A sum of squares for a Heisenberg magnet on a graph of six sites and seven bonds

Site i has spin sᵢ and spin vector Sᵢ (ħ = 1). Enclose the lowest eigenvalue E₀ of
  (a) H = −S₁·S₂ + 2S₂·S₃ + 2S₂·S₄ − S₃·S₄ + 2S₃·S₅ − S₄·S₅ + 2S₄·S₆, with all spins 1/2
  (b) H = S₁·S₂ + 5S₂·S₃ + S₂·S₄ + 5S₃·S₄ + 5S₃·S₅ + 2S₄·S₅ + 5S₄·S₆, with all spins 1/2

Bounds are rounded outwards (lower ones down, upper ones up). Percentages come from the rounded numbers as printed.

(a) The aim is to write the energy as a constant plus squares A†A, whose means cannot be negative. Write [i j] for 4Sᵢ·Sⱼ. For spins ½, [i j]² = 3 − 2[i j] and [i j][j k] + [j k][i j] = 2[i k]. Let K = 4H = −[1 2] + 2[2 3] + 2[2 4] − [3 4] + 2[3 5] − [4 5] + 2[4 6], and take
  A₁ = 9 + 3[2 3] + 4[2 5] − [3 4] + 4[3 5]
    A₁² = 207 + 68[2 3] + 64[2 5] − 20[3 4] + 64[3 5] − 6[2 4] − 8[2 5][3 4] − 8[4 5]
  A₂ = 9 + 2[2 4] + [2 6] + 3[4 6]
    A₂² = 123 + 34[2 4] + 28[2 6] + 40[4 6]
  A₃ = 7 − 7[2 5] − 2[3 4] − 4[4 5]
    A₃² = 256 − 196[2 5] − 36[3 4] − 88[4 5] + 28[2 5][3 4] + 56[2 4] + 16[3 5]
Let W = 7A₁² + 12A₂² + 2A₃², and compare it with the energy term by term:
operator | coefficient in W | in 240K
[1 2] | 0 | −240
[2 3] | 7·68 = 476 | 480
[2 4] | 7·(−6) + 12·34 + 2·56 = 478 | 480
[3 4] | 7·(−20) + 2·(−36) = −212 | −240
[3 5] | 7·64 + 2·16 = 480 | 480
[4 5] | 7·(−8) + 2·(−88) = −232 | −240
[4 6] | 12·40 = 480 | 480
[2 5] | 7·64 + 2·(−196) = 56 | 0
[2 5][3 4] | 7·(−8) + 2·28 = 0 | 0
[2 6] | 12·28 = 336 | 0
1 | 7·207 + 12·123 + 2·256 = 3437 | 0
So 240K = W − 3437 − 240[1 2] + 4[2 3] + 2[2 4] − 28[3 4] − 8[4 5] − 56[2 5] − 336[2 6]. As ⟨W⟩ ≥ 0 and each bracket is −3 or 1, 4E₀ ≥ (−3437 − 240 − 12 − 6 − 28 − 8 − 56 − 336)/240 = −4123/240 ≥ −17.1792.

For an upper bound, take the state with
  S₂ + S₆ (spin 1) and S₄ coupled to spin 1/2 up, with scalar product −1 and ⟨S₂ᶻ⟩ = ⟨S₆ᶻ⟩ = 1/3, ⟨S₄ᶻ⟩ = −1/6
  the singlet S₃·S₅ = −3/4
  S₁ᶻ = 1/2
In a group of sites at its largest spin p, Sᵢ acts as sᵢ/p times the group's spin, and an inner bond gives sᵢsⱼ. The moments follow from a rule: if spins p and q are coupled to total spin S with Sᶻ = S, the first has the mean z component [S(S+1) + p(p+1) − q(q+1)]/(2S + 2). A bond between separate factors of the state gives ⟨Sᵢᶻ⟩⟨Sⱼᶻ⟩. This gives ⟨H⟩ = −(1/2)·(1/3) + 2·(−1/2) + 2·(−3/4) + 2·(−1/2) = −11/3 ≤ −3.6666.

Hence −4.2948 ≤ E₀ ≤ −3.6666, a gap of 17% of the trial energy's depth below the spectrum's mean (at 0). Numerically (uncertified) E₀ ≈ −4.0396, so the upper bound has 59% of the slack.

(b) Let K = 4H = [1 2] + 5[2 3] + [2 4] + 5[3 4] + 5[3 5] + 2[4 5] + 5[4 6], and take
  A₁ = 2[2 5] + 8[4 5] + 7[5 6]
    A₁² = 351 − 8[2 5] + 32[2 4] + 28[2 6] − 128[4 5] + 112[4 6] − 98[5 6]
  A₂ = 7 + [3 4] + [4 5] + 2[4 6]
    A₂² = 67 + 12[3 4] + 12[4 5] + 20[4 6] + 2[3 5] + 4[3 6] + 4[5 6]
  A₃ = 7 + 2[1 2] + [2 3]
    A₃² = 64 + 20[1 2] + 12[2 3] + 4[1 3]
  A₄ = 8 + 2[2 3] + [3 4] + 2[3 5]
    A₄² = 91 + 24[2 3] + 14[3 4] + 24[3 5] + 4[2 4] + 8[2 5] + 4[4 5]
Let W = A₁² + 24A₂² + 6A₃² + 22A₄²:
operator | in W | in 120K
[1 2] | 6·20 = 120 | 120
[2 3] | 6·12 + 22·24 = 600 | 600
[2 4] | 32 + 22·4 = 120 | 120
[3 4] | 24·12 + 22·14 = 596 | 600
[3 5] | 24·2 + 22·24 = 576 | 600
[4 5] | −128 + 24·12 + 22·4 = 248 | 240
[4 6] | 112 + 24·20 = 592 | 600
[2 5] | −8 + 22·8 = 168 | 0
[2 6] | 28 | 0
[5 6] | −98 + 24·4 = −2 | 0
[3 6] | 24·4 = 96 | 0
[1 3] | 6·4 = 24 | 0
1 | 351 + 24·67 + 6·64 + 22·91 = 4345 | 0
So 120K = W − 4345 + 4[3 4] + 24[3 5] − 8[4 5] + 8[4 6] − 168[2 5] − 28[2 6] + 2[5 6] − 96[3 6] − 24[1 3]. Thus 4E₀ ≥ (−4345 − 12 − 72 − 8 − 24 − 168 − 28 − 6 − 96 − 24)/120 = −4783/120 ≥ −39.8584.

For an upper bound, take 5a − 3b − c, where a = (1,2)(3,5)(4,6), b = (1,5)(2,3)(4,6), c = (1,3)(2,6)(4,5) are products of singlets (↑↓ − ↓↑)/√2. Between two of them, Sᵢ·Sⱼ is −3/4 or 3/4 times the overlap if their bonds link i to j in an odd or even number of steps, and otherwise 0. So
  ⟨a|H|a⟩ = (3/4)(−1 − 5 − 5) = −33/4
  ⟨a|b⟩ = −1/2, ⟨a|H|b⟩ = (−3/8)(−1 − 5 − 5 − 5) = 6
  ⟨a|c⟩ = 1/4, ⟨a|H|c⟩ = (3/16)(−1 + 5 + 1 + 5 − 5 − 2 − 5) = −3/8
  ⟨b|H|b⟩ = (3/4)(−5 − 5) = −15/2
  ⟨b|c⟩ = 1/4, ⟨b|H|c⟩ = (3/16)(1 − 5 + 1 − 5 + 5 − 2 − 5) = −15/8
  ⟨c|H|c⟩ = (3/4)(−2) = −3/2
and ⟨H⟩ = [25·(−33/4) − 30·6 − 10·(−3/8) + 9·(−15/2) + 6·(−15/8) − 3/2]/[25 − 30·(−1/2) − 10·(1/4) + 9 + 6·(1/4) + 1] = −1851/196 ≤ −9.4438.

Hence −9.9646 ≤ E₀ ≤ −9.4438, a gap of 5.5% of the trial energy's depth below the spectrum's mean (at 0). Numerically E₀ ≈ −9.4905, so the lower bound has 91% of the slack.